He₂³⁺ along a magnetic field of 4.7e9 T

Nuclei of charges 2 and 2 are fixed on the z axis at −0.045 and 0.045, at distances r₁ and r₂ from the electron. In atomic units the nonrelativistic electron has H = ½(p + A)² − 10000 − 2/r₁ − 2/r₂, with A = 10000(−y, x, 0), so B = 20000, and the lowest Landau level is at 0. In the 3D continuum, enclose E, the second level with L_z = 0.

Bounds, including those on constants and percentages, are rounded outwards (lower ones down, upper ones up), as are the least and greatest depths. Gaps and percentages come from the printed numbers.

The Landau level n costs 20000n. Let Vₙ(z) be the attraction's element between levels 0 and n. A unit charge at the origin has V₀ = 100·g, with ζ = 100·|z| and g = √π exp(ζ²) erfc ζ. That peaks at √(10000π) ≤ 178, where (Vₙ/V₀)² = 1/4, 9/64 and 25/256 for n = 1, 2, 3, and falls as 1/|z| − 0.00005/|z|³. On n ≥ 1, a computed matrix norm gives 1/r ≤ 1.61n√B, so the attraction uses at most 4·1.61/√20000 ≤ 0.046 of those levels' cost. Completing the square on them puts E between the second levels of the 1D wells V₀ (of all the nuclei) and
  W = V₀ + Y/0.954,  Y = Σ Vₙχₙ over all n ≥ 1.
Freezing z gives χₙ = Vₙ/(20000n), and Schur's test allows the smoothed χₙ = (20000n + ½p_z²)⁻¹Vₙ. The table's Y is summed from unrounded Vₙ.
z | axial attraction | V₀ | V₁ | V₂ | frozen Y | smoothed Y
0 | 88.9 | 86.8 | 1.92 | 0.12 | 1.8e-4 | 2.2e-4
0.045 | ∞ | 377 | 177 | 130 | 2.8 | 1.4
0.0475 | 822 | 295 | 104 | 64 | 0.72 | 0.58
0.05 | 421 | 239 | 63.8 | 33 | 0.24 | 0.26
0.055 | 220 | 171 | 27.5 | 10 | 0.041 | 0.058
0.065 | 118 | 109 | 7.48 | 1.4 | 0.0029 | 0.0045
0.095 | 54.3 | 53.5 | 0.752 | 0.037 | 2.8e-5 | 3.2e-5
0.245 | 16.9 | 16.9 | 0.0165 | 5.3e-5 | 1.4e-8 | 1.4e-8

The nodes of u″ = −q²u, q² = 2(depth + ε), count the levels below ε. Take ε = −25.8 with the frozen W's greatest depth in each step, and ε = −5.1 with V₀'s least. Start from u(0) = 0, by symmetry, and carry q and u′/u unrounded.
z | greatest | q | final u′/u | least | q | final u′/u
0 to 0.037 | 198 | 18.6 | 22.6 | 86.8 | 12.8 | 25.0
0.037 to 0.045 | 380 | 26.6 | 14.3 | 197 | 19.6 | 18.2
0.045 to 0.051 | 380 | 26.6 | 9.18 | 221 | 20.8 | 14.1
0.051 to 0.06 | 223 | 19.9 | 5.16 | 132 | 15.9 | 10.4
0.06 to 0.07 | 134 | 14.7 | 2.84 | 92 | 13.2 | 7.86
0.07 to 0.09 | 92.3 | 11.5 | 0.121 | 58 | 10.3 | 4.93
0.09 to 0.12 | 58.3 | 8.06 | −1.86 | 38.4 | 8.16 | 2.51
0.12 to 0.17 | 38.6 | 5.06 | −3.50 | 25.1 | 6.32 | 0.391
0.17 to 0.23 | 25.3 | 1.00i | −4.36 | 18 | 5.08 | −1.18
0.23 to 0.35 | 18.2 | 3.90i | −5.18 | 11.6 | 3.61 | −3.35
Beyond 0.35 the depths 11.7 and 0 add a node if u′/u < −5.31 and −3.19. With 0 and 1 nodes in z > 0, −25.8 ≤ E ≤ −5.1.

With fine steps, and χ₁ to χ_N smoothed and used in the trial f(z)(|0⟩ + Σχₙ|n⟩):
N | lower | upper | gap/binding | seconds
0 | −13.206 | −13.186 | 0.15% | 0.6
1 | −13.2030 | −13.1952 | 0.059% | 0.6
3 | −13.2022 | −13.1976 | 0.035% | 0.6
10 | −13.2019 | −13.1984 | 0.027% | 0.6
40 | −13.2018 | −13.1986 | 0.024% | 0.6
Relative gaps use the electron's binding energy at the best upper bound, 13.1986, or about 359 eV. The adiabatic approximation, which keeps V₀ alone, has its level between −13.1890 and −13.1867. So the fine steps account for a gap of at most 0.018%, and that approximation misses between 0.072% and 0.12% of the binding.

The adiabatic state has ⟨V₀⟩ ≈ 34.8 and √⟨z²⟩ ≈ 0.288 (uncertified), and rms distance from the axis √(2/20000) ≈ 0.0100.

At spacing R the nuclei repel with 4/R:
R | E from | to | total from | to
0.0225 | −8.105 | −8.102 | 169.672 | 169.676
0.045 | −8.823 | −8.821 | 80.065 | 80.068
0.0675 | −10.373 | −10.370 | 48.886 | 48.890
0.09 | −13.202 | −13.198 | 31.242 | 31.247
0.135 | −22.538 | −22.531 | 7.091 | 7.099
0.18 | −32.325 | −32.317 | −10.103 | −10.094
0.36 | −48.537 | −48.528 | −37.426 | −37.416
These points don't bracket a minimum. A lone He⁺ with L_z = 0 has its lowest level between −47.497 and −47.490, below every total here.